Rydberg blockade on a king's graph with vacancies (37 atoms), at detuning Δ = 0.5

37 atoms sit on a square grid of spacing 1 (dots are empty):
  .  .  1  .  2  3  .
  4  5  6  7  8  .  9
 10  . 11 12  . 13  .
 14 15 16 17 18 19  .
 20 21 22 23 24 25  .
 26  . 27 28 29 30 31
 32 33 34 35 36 37  .
A radius of 1.6 blockades 96 pairs. No such pair may be doubly excited. In units of half the Rabi frequency, H = −Σ σˣᵢ − Δk on the allowed configurations, where k counts excited atoms and Δ = 0.5. Bound the lowest energy E₀.

Bounds, including those on Hψ/ψ, ⟨k⟩ and the cliques' levels, are rounded outwards (lower ones down, upper ones up). Widths come from the printed bounds.

Keeping the blockade only inside the cliques {1}, {2,3,8}, {4,5,10}, {6,7,11,12}, {9,13}, {14,15,20,21}, {16,17,22,23}, {18,19,24,25}, {26,32,33}, {27,28,34,35}, {29,30,36,37}, {31} enlarges the space, which can only lower the energy. Each clique is then a superatom whose drive grows as √size, with lowest level −(0.5 + √(0.25 + 4×4))/2 > −2.266, −(0.5 + √(0.25 + 4×3))/2 = −2, −(0.5 + √(0.25 + 4×2))/2 > −1.687 and −(0.5 + √(0.25 + 4×1))/2 > −1.281, so E₀ ≥ −6×2.266 − 3×2 − 1.687 − 2×1.281 = −23.845. Keeping it inside the larger parts {1…18} and {19…37}, with 1429 and 1492 states, certified diagonalization gives E₀ ≥ −10.652 − 10.666 = −21.318.

Off-diagonal elements are ≤ 0, so E₀ ≥ min Hψ/ψ for any ψ > 0 (Barta). The N(k) configurations with k excitations leave at most F(k) atoms free to be excited. Take ψ = 0.65ᵏ. Then Hψ/ψ (last column) is lowest for an excited set that leaves the most free:
k | N | such a set | F | −k/0.65 − 0.5k − 0.65F ≥
0 | 1 | {} | 37 | −24.05
1 | 37 | {4} | 34 | −24.14
2 | 570 | {1,4} | 31 | −24.23
3 | 4806 | {1,2,4} | 28 | −24.32
4 | 24,510 | {1,2,4,9} | 26 | −25.06
5 | 78,851 | {1,2,4,9,32} | 23 | −25.15
6 | 161,945 | {1,2,4,9,14,26} | 19 | −24.59
7 | 210,337 | {1,2,4,9,19,31,32} | 16 | −24.67
8 | 167,748 | {1,2,4,9,31,32,34,36} | 13 | −24.76
9 | 77,933 | {1,2,4,9,19,31,32,34,36} | 10 | −24.85
10 | 19,401 | {1,2,4,9,12,19,23,31,34,36} | 6 | −24.29
11 | 2257 | {1,2,4,9,12,19,23,31,32,34,36} | 4 | −25.03
12 | 88 | {1,2,4,9,11,14,18,22,26,29,31,34} | 0 | −24.47
So this ψ gives E₀ ≥ −25.15. From above, ψ = 0.6ᵏ weights the rows by N×0.36ᵏ ≈ 1, 13.3, 73.9, 224, 412, 477, 353, 165, 47.3, 7.91, 0.709, 0.0297, 0.000417. The unrounded weights give ⟨k⟩ ≥ 4.8419, so E₀ ≤ −(0.5 + 2/0.6)⟨k⟩ ≤ −18.56.

Now let ψ be any function of k. Barta gives E₀ ≥ −24.75 if every ratio r(k) = ψ(k+1)/ψ(k) has F(k)r(k) ≤ 24.75 − 0.5k − k/r(k−1). Rounding each down:
  r(0) = 24.75/37 → 0.6689
  r(1) = (24.75 − 0.5 − 1/0.6689)/34 → 0.6692
  r(2) = (24.75 − 1 − 2/0.6692)/31 → 0.6697
  r(3) = (24.75 − 1.5 − 3/0.6697)/28 → 0.6703
  r(4) = (24.75 − 2 − 4/0.6703)/26 → 0.6454
  r(5) = (24.75 − 2.5 − 5/0.6454)/23 → 0.6305
  r(6) = (24.75 − 3 − 6/0.6305)/19 → 0.6438
  r(7) = (24.75 − 3.5 − 7/0.6438)/16 → 0.6485
  r(8) = (24.75 − 4 − 8/0.6485)/13 → 0.6472
  r(9) = (24.75 − 4.5 − 9/0.6472)/10 → 0.6343
  r(10) = (24.75 − 5 − 10/0.6343)/6 → 0.664
  r(11) = (24.75 − 5.5 − 11/0.664)/4 → 0.6709
and finally 24.75 − 6 − 12/0.6709 ≈ 0.86 ≥ 0. This is a tridiagonal eigenproblem with squared off-diagonals (k+1)F(k) = 37, 68, 93, 112, 130, 138, 133, 128, 117, 100, 66, 48. Rayleigh's upper bound replaces F(k) by its mean (k+1)N(k+1)/N(k), giving 37, 61.6, 75.9, 81.6, 80.4, 73.9, 63.6, 51.0, 37.6, 24.9, 14.1, 5.61.

Barta's and Rayleigh's bounds, each optimized separately, with parameters counted after symmetry and widths relative to the 12.59 that driving provably gains below −6:
  ψ(k), from the two tridiagonal eigenvalues (12 parameters): [−24.75, −18.59], 49%
The larger parts do better from below, and narrow that to [−21.318, −18.59], 22%.

Elsewhere ψ(k) gives [−7.98, −7.19] at Δ = −4, [−21.53, −16.34] at Δ = 0, [−36.74, −28.36] at Δ = 2 and [−242.32, −240.28] at Δ = 20. For large Δ the ends approach −12Δ − 48/Δ and −12Δ − 5.61/Δ.